The Neumann gap of a polyomino of 22 squares

· · · · · · A ·
· B C D E F G ·
H I J K L M N ·
O P · Q R · S T
· · · U V · · ·

With ∂ψ/∂n = 0 on the boundary of these 22 unit squares, the continuum −∇² has λ₁ = 0. Bound λ₂. Where does the comparison with a graph lose?

Bounds are rounded outwards (lower ones down, upper ones up). Widths come from the printed bounds.

Let m be the mean of ψ on a square. Over adjacent pairs, Σ(m − m′)² ≤ ∫|∇ψ|², and the variance within the squares is at most ∫|∇ψ|²/π². Adding the variances between and within them gives 1/λ₂ ≤ 1/a + 1/π², where a is the gap of the squares' graph Laplacian.

Dropping BI, CJ, DK, FM, GN, KQ, OP and UV leaves a tree. Join every pair of squares by its path. By Cauchy–Schwarz, 22/a is at most the largest total length of the paths through one link.

link | smaller side | sizes | each side's summed distances to it | total length
EL | ABCDEFG | 7, 15 | 12, 37 | 7×15 + 15×12 + 7×37 = 544
KL | HIJKOP | 6, 16 | 13, 37 | 6×16 + 16×13 + 6×37 = 526
JK | HIJOP | 5, 17 | 8, 53 | 5×17 + 17×8 + 5×53 = 486
IJ | HIOP | 4, 18 | 4, 70 | 4×18 + 18×4 + 4×70 = 424
LM | MNST | 4, 18 | 6, 46 | 4×18 + 18×6 + 4×46 = 364
LR | QRUV | 4, 18 | 4, 48 | 4×18 + 18×4 + 4×48 = 336
MN | NST | 3, 19 | 3, 64 | 3×19 + 19×3 + 3×64 = 306
DE | BCD | 3, 19 | 3, 58 | 3×19 + 19×3 + 3×58 = 288
EF | AFG | 3, 19 | 3, 58 | 3×19 + 19×3 + 3×58 = 288
HI | HO | 2, 20 | 1, 89 | 2×20 + 20×1 + 2×89 = 238
NS | ST | 2, 20 | 1, 83 | 2×20 + 20×1 + 2×83 = 226
CD | BC | 2, 20 | 1, 77 | 2×20 + 20×1 + 2×77 = 214
FG | AG | 2, 20 | 1, 77 | 2×20 + 20×1 + 2×77 = 214
QR | QU | 2, 20 | 1, 67 | 2×20 + 20×1 + 2×67 = 194
HO | O | 1, 21 | 0, 109 | 21 + 109 = 130
ST | T | 1, 21 | 0, 103 | 21 + 103 = 124
AG | A | 1, 21 | 0, 97 | 21 + 97 = 118
BC | B | 1, 21 | 0, 97 | 21 + 97 = 118
IP | P | 1, 21 | 0, 91 | 21 + 91 = 112
QU | U | 1, 21 | 0, 87 | 21 + 87 = 108
RV | V | 1, 21 | 0, 69 | 21 + 69 = 90

So a ≥ 11/272 and λ₂ ≥ 0.0402. The full Laplacian has the diagonal (1, 2, 3, 3, 3, 3, 3, 2, 4, 3, 4, 4, 3, 3, 2, 2, 3, 3, 2, 1, 2, 2). With 0.119 taken off it, the pivots are 0.881, 1.88, 2.35, 2.46, 2.47, 2.48, 1.34, 1.88, 2.67, 1.76, 2.48, 2.73, 1.75, 1.04, 1.17, −0.245, 2.99, 2.35, 1.14, 0.0030, 1.18, 0.615. Only P's is negative, so a > 0.119 and λ₂ ≥ 0.117. From above, try a bilinear ψ with these corner values:

  ·   ·   ·   ·   ·   · −18 −17   ·
  ·  16  14   7   0  −8 −15 −17   ·
 22  19  14   7   0  −8 −14 −17   ·
 22  21  17   5  −1  −6 −17 −21 −23
 23  22  22   0  −1  −1 −21 −22 −23
  ·   ·   ·   0  −1  −1   ·   ·   ·

Summed from A to V, ∫|∇ψ|² = (24 + 96 + 294 + 294 + 384 + 256 + 40 + 34 + 160 + 568 + 268 + 264 + 460 + 148 + 12 + 94 + 136 + 100 + 84 + 16 + 6 + 0)/6 = 623, ∫ψ² = (10110 + 8976 + 4116 + 588 + 768 + 4684 + 8950 + 15892 + 11422 + 4438 + 406 + 636 + 4780 + 10786 + 17430 + 15172 + 82 + 226 + 14802 + 17830 + 12 + 36)/36 = 25357/6 and ∫ψ = −1. Without its mean, ψ gives λ₂ ≤ 0.148. On triangles of diameter h, Crouzeix–Raviart elements with Liu's correction, and conforming linear ones, give these lower and upper bounds:

h | edges | lower | upper | width/upper | time
1 | 147 | 0.126 | 0.149 | 15% | 10 ms
1/2 | 558 | 0.1323 | 0.1411 | 6.2% | 20 ms
1/4 | 2172 | 0.1348 | 0.1383 | 2.5% | 50 ms
1/8 | 8568 | 0.1358 | 0.1373 | 1.1% | 0.5 s (also bounding λ₃ to λ₆)

Test each step on an accurate normalized trial state, of energy 0.1366 (uncertified). Its Σ(m − m′)² is 0.120, which is 88% of that energy. Its means carry 98.9% of the norm, and their Rayleigh quotient on the graph is 0.121, against a ≈ 0.119. The largest jumps in m are 0.12 at JK, 0.12 at LM, 0.11 at DE and 0.11 at EF.